The lowest Pᵉ level of three bosons on a centre of charge 6, by projecting the repulsion

Three identical spinless bosons of unit mass and charge −1 move around a fixed charge Z = 6. In the continuum and in atomic units, H = Σᵢ(pᵢ²/2 − 6/rᵢ) + Σᵢ<ⱼ 1/rᵢⱼ. The sector Pᵉ has L = 1 and even parity, with multiplets at E₁ ≤ E₂ ≤ …. Enclose E₁.

Bounds and ranges are rounded outwards (lower ends down, upper ends up), with the blocks' levels rounded down. The shares kept and each step's gap come from the printed numbers.

Without repulsion the orbitals lie at −18/n², and Pᵉ begins with 1s2p3p at −24.5; 1s2p4p at −23.625. So E₁ ≥ −24.5. As Z → ∞ the lowest level becomes 1s2p3p. The hydrogenic Slater integrals of 1s2p3p, in units of Z, are F⁰ = 59/243, G¹ = 112/2187 for 1s2p; F⁰ = 1783/16384, G¹ = 891/65536 for 1s3p; F⁰ = 36697/390625, F² = 2022/78125, G⁰ = 96768/9765625, G² = 110592/9765625 for 2p3p.

For a projector P on pair functions, Cauchy–Schwarz gives 1/r₁₂ ≥ P(P r₁₂ P)⁻¹P (Bazley). With a single function this replaces ⟨1/r₁₂⟩ by 1/⟨r₁₂⟩. At Z = 6 the three pairs of 1s2p3p Pᵉ are:
pair | number | ⟨1/r₁₂⟩ | ⟨r₁₂⟩ | share kept
1s2p P° | 1 | F⁰ + G¹/3 = 1.559 | 0.8514 | 75%
1s3p P° | 1 | F⁰ + G¹/3 = 0.6801 | 2.097 | 70%
2p3p Pᵉ | 1 | F⁰ − F²/5 − G⁰ + G²/5 = 0.4867 | 2.298 | 89%
Summed over pairs, that keeps 2.09 of a repulsion of 2.73.

Let P cover all pairs from 1s, 2p–3p, so that a boson outside this set feels no repulsion. Lower all omitted orbitals of each l to the first of them, written for instance ≥4p (Fox). This comparison Hamiltonian splits into blocks. The inner block, with all three in the set, has one state, at −22.329. The others have infinitely degenerate levels. Here are the lowest few, one for each symmetry of the core, which is named by its largest component:
1s2p P° + ≥4p: −21.283 − 18/16 ≥ −22.408
1s + ≥3d, ≥3d: −18.000 − 18/9 − 18/9 ≥ −22.000
The first undercuts −22.329, so E₁ ≥ −22.408.

Next we add hydrogenic shells or compact orbitals r^(l+j) exp(−4.8r), j = 0, 1, …, whose one-boson levels are also replaced by lower bounds. Compact (1,1) means one s and one p in all. At each step E₁ lies above the lesser of the two block columns, and below full CI in the same orbitals, all verified in interval arithmetic. Gaps are relative to 2.411, the best CI energy's rise above −24.5, and times leave out the integrals and the other moves.
step | added | states | inner block's lowest level | lowest other block | CI | gap | seconds | other moves tried, and their gaps
1 | 1s, 2p–3p | 1 | −22.329 | P° + ≥4p at −22.408 | −21.773 | 26% | 0.03 | –
2 | 4p | 3 | −22.323 | 1s + ≥3d, ≥3d at −22.000 | −22.015 | 13% | 0.01 | compact (1,1): 17%
3 | compact (1,1) | 12 | −22.221 | 1s + ≥3d, ≥3d at −22.000 | −22.061 | 6.6% | 0.01 | 5p: 12%
4 | compact (2,2,1) | 55 | −22.146 | 1s + ≥3d, ≥3d at −22.000 | −22.081 | 2.7% | 0.02 | 5p: 6.1%
5 | compact (3,3,2,1) | 164 | −22.128 | 1s + ≥3d, ≥3d at −22.000 | −22.085 | 1.8% | 0.04 | 5p: 2.6%; 3d: 2.4%
6 | compact (5,4,3,2) | 405 | −22.117 | 1s + ≥3d, ≥3d at −22.000 | −22.087 | 1.2% | 0.07 | 5p: 1.7%; 3d: 1.5%
7 | compact (7,6,5,4,3) | 1791 | −22.105 | 1s + ≥3d, ≥3d at −22.000 | −22.089 | 0.66% | 0.2 | 5p: 1.2%; 3d: 1.0%
8 | 3d | 2091 | −22.104 | P° + ≥5p at −21.824 | −22.089 | 0.62% | 0.2 | 5p: 0.66%
9 | 5p | 2349 | −22.104 | P° + ≥6p at −21.604 | −22.089 | 0.62% | 0.2 | 4d: 0.62%
Step 2 moves the limiting block's ≥4p to ≥5p, worth 18(1/16 − 1/25) = 0.405, and the bound, now set by the inner block, gains 0.085. Thus −22.104 ≤ E₁ ≤ −22.089, from step 9.

These diagnostics are uncertified, and use unrounded values. The last CI state's repulsion of 2.10 comes mainly from the pair symmetries below. The fourth column is the share that the projection misses in each step's own CI state. The last is how far the lowest inner level, whichever state that then is, falls if this symmetry's repulsion is dropped.
symmetry | pairs | repulsion | missed at steps 1–9 | fall
P° | 2.00 | 1.73 | 22%, 14%, 5.0%, 2.4%, 1.6%, 1.2%, 0.75%, 0.74%, 0.74% | 1.93
Pᵉ | 1.00 | 0.364 | 11%, 2.7%, 2.5%, 2.5%, 2.1%, 1.3%, 0.30%, 0.037%, 0.037% | 0.384
In all 0.013 is missed, 99% of it in P° pairs, against a last gap of 0.015. Traces aside, the CI state (in brackets, the inner block's) has 1.000 (1.000) s and 1.999 (1.999) p bosons, and in unscreened orbitals it includes 77% (78%) 1s2p3p, 19% (18%) 1s2p4p, 1.9% (1.8%) 1s3p4p and 0.54% (0.53%) 1s2p5p.

A core with L = 0 and even parity can't couple with a free boson to Pᵉ. The Pᵉ continuum starts at the lowest P° level of two bosons, which a separate calculation puts in [−21.094, −21.093]. So E₁ is bound by 0.995 to 1.011. With the inner block's next level in place of its lowest, the lower bound on E₂ first clears −22.089 at step 2, with −22.000, and reaches −21.647 at step 9, which proves E₂ − E₁ ≥ 0.442.

Beyond first order, Δ = E₁ + (49/72)Z² − 0.45435Z lies in [−0.331, −0.315]. Projection and CI at other charges give:
Z = 4 (1s, 2p–5p, 3d–4d + 25 compact): E₁ in [−9.3906, −9.3849], Δ in [−0.3192, −0.3134]
Z = 10 (1s, 2p–4p, 3d + 25 compact): E₁ in [−63.863, −63.829], Δ in [−0.351, −0.316]